Lower bounds from smaller clusters, for a negative biexciton with hole mass 1 and electron masses 10, 10 and 1.5 in a plane

Five point charges move in a continuous plane, with H = Σ pᵢ²/2mᵢ + Σᵢ<ⱼ qᵢqⱼ/rᵢⱼ and ħ = 1. Particles 1 to 5 have charges −1, −1, −1, +1, +1 and masses 10, 10, 1.5, 1, 1. E is the bottom of the spectrum, at zero total momentum, with identical particles symmetric in space. Labels such as 14 name groups of particles. Bound E by splitting H.

Bounds are rounded outwards (lower ones down, upper ones up). Gaps, and percentages of them, come from the printed numbers.

If H is split into pieces, E is at least the sum of their ground energies. An attraction −g/r with kinetic energy νk²/2, where the momentum k is conjugate to the separation, has the ground energy −2g²/ν. An isolated pair has ν = 1/mᵢ + 1/mⱼ:
attracting pairs | g | ν | energy alone
14, 15, 24, 25 | 1 | 1.1 | −20/11
34, 35 | 1 | 5/3 | −1.2

Drop the repulsions (12, 13, 23, 45) and divide each particle's kinetic energy equally among its attractions. Rounded down, the pairs get ν₁₄ = ν₁₅ = ν₂₄ = ν₂₅ = 0.3833; ν₃₄ = ν₃₅ = 2/3, so E ≥ −2[4 × 1/0.3833 + 2 × 1/(2/3)] ≥ −26.872. Better, particle 1 gives 0.5 to 14 and 0.5 to 15; 2 gives 0.5 to 24 and 0.5 to 25; 3 gives 0.5 to 34 and 0.5 to 35; 4 gives 0.43 to 14, 0.43 to 24 and 0.14 to 34; 5 gives 0.43 to 15, 0.43 to 25 and 0.14 to 35. Then ν₁₄ = ν₁₅ = ν₂₄ = ν₂₅ = 0.48; ν₃₄ = ν₃₅ = 0.4733, and E ≥ −2[4 × 1/0.48 + 2 × 1/0.4733] ≥ −25.118.

At zero total momentum p₁ can be eliminated, and any combination Σcₙpₙ with cⱼ − cᵢ = 1 (and c₁ = 0) is conjugate to the separation of i and j. A semidefinite program picks
k₁₄ = 0.28p₂ + 0.32p₃ + p₄ + 0.19p₅, ν₁₄ = 0.621
k₁₅ = 0.28p₂ + 0.32p₃ + 0.19p₄ + p₅, ν₁₅ = 0.621
k₂₄ = −0.28p₂ + 0.04p₃ + 0.72p₄ − 0.1p₅, ν₂₄ = 0.621
k₂₅ = −0.28p₂ + 0.04p₃ − 0.1p₄ + 0.72p₅, ν₂₅ = 0.621
k₃₄ = −0.62p₃ + 0.38p₄ − 0.08p₅, ν₃₄ = 0.825
k₃₅ = −0.62p₃ − 0.08p₄ + 0.38p₅, ν₃₅ = 0.825
To three decimals, Σνk² is 0.195p₂² + 0.763p₃² + 1.096p₄² + 1.096p₅² + 0.195p₂·p₃ + 0.198p₂·p₄ + 0.198p₂·p₅ + 0.197p₃·p₄ + 0.197p₃·p₅ + 0.193p₄·p₅, and twice the kinetic energy is 0.2p₂² + 0.767p₃² + 1.1p₄² + 1.1p₅² + 0.2p₂·p₃ + 0.2p₂·p₄ + 0.2p₂·p₅ + 0.2p₃·p₄ + 0.2p₃·p₅ + 0.2p₄·p₅. Unrounded, the latter minus the former is positive semidefinite. So E ≥ −2[4 × 1/0.621 + 2 × 1/0.825] ≥ −17.731.

A triple can also keep part of a repulsion. Each takes a positive part of the kinetic form, which fixes its three ν (rounded here, with their shares of the isolated values; the rest of each is spent in triples that lack that pair). Its energy is at least inf (hφ)/φ for its Hamiltonian h and any φ > 0 (Barta). Here log φ is a polynomial of 255 terms in compactified distances, and Bernstein expansions verify the infimum. With optimized shares:
145 (and likewise 245): potential −0.3/r₁₄ − 0.3/r₁₅ + 0.395/r₄₅, with ν₁₄ = 0.2240 (20%), ν₁₅ = 0.2240 (20%), ν₄₅ = 0.0738 (3.7%). Its pair 14 alone would have −0.8036, and the triple is above −0.8140.
345: potential −0.14/r₃₄ − 0.14/r₃₅ + 0.21/r₄₅, with ν₃₄ = 0.1910 (11%), ν₃₅ = 0.1910 (11%), ν₄₅ = 0.0018 (0.090%). Its pair 34 alone would have −0.2052, and the triple is above −0.2065.
124 (and likewise 125): potential −0.41/r₁₄ − 0.41/r₂₄ + 0.5/r₁₂, with ν₁₄ = 0.4002 (36%), ν₂₄ = 0.4002 (36%), ν₁₂ = 0.0092 (4.6%). Its pair 14 alone would have −0.8401, and the triple is above −0.9737.
134 (and likewise 135, 234, 235): potential −0.29/r₁₄ − 0.43/r₃₄ + 0.5/r₁₃, with ν₁₄ = 0.2493 (23%), ν₃₄ = 0.5267 (32%), ν₁₃ = 0.0742 (9.7%). Its pair 34 alone would have −0.7021, and the triple is above −0.7103.
So E ≥ −2 × 0.8140 − 0.2065 − 2 × 0.9737 − 4 × 0.7103 ≥ −6.624.

From above, 300 correlated Gaussians give E ≤ −4.346, in ball arithmetic. Relative to that energy:
pieces | E ≥ | gap | seconds
pairs, equal shares | −26.872 | 518% | –
pairs, tuned shares | −25.118 | 478% | –
pairs, mixed momenta | −17.731 | 308% | 0.03
triples | −6.624 | 52% | 140
Thus −6.624 ≤ E ≤ −4.346, from the row for triples. Triples close 83% of the gap that pairs leave.

The rest is uncertified. The triples' own trial energies add up to −6.559, so up to about 2.9% of their gap comes from bounding them, and the rest from the splitting. With the repulsions dropped, the best triples would give about −16.6. In the Gaussian state the repulsion is 1.74 (12), 1.85 (13, 23) and 1.69 (45), or 39% of the pairs' gap of 13.385. Each triple's mean in that state exceeds its bound. The last column is the loss, relative to |E|, of the best splitting without that triple and its copies.
triple | mean | excess, over all copies | loss without it
145 (×2) | −0.4969 | 0.6342 | 20%
345 | 0.0785 | 0.2850 | 1.1%
124 (×2) | −0.7715 | 0.4044 | 51%
134 (×4) | −0.4721 | 0.9528 | 64%

The relaxations' optimal ⟨1/r⟩, beside the Gaussian state's:
pairs | coupling | pairs' optimum | triples' optimum | Gaussians
12 | +1 | dropped | 1.4 | 1.74
13, 23 | +1 | dropped | 0.81 | 0.925
14, 15, 24, 25 | −1 | 6.44 | 3.2 | 2.87
34, 35 | −1 | 4.85 | 2.0 | 1.25
45 | +1 | dropped | 0.79 | 1.69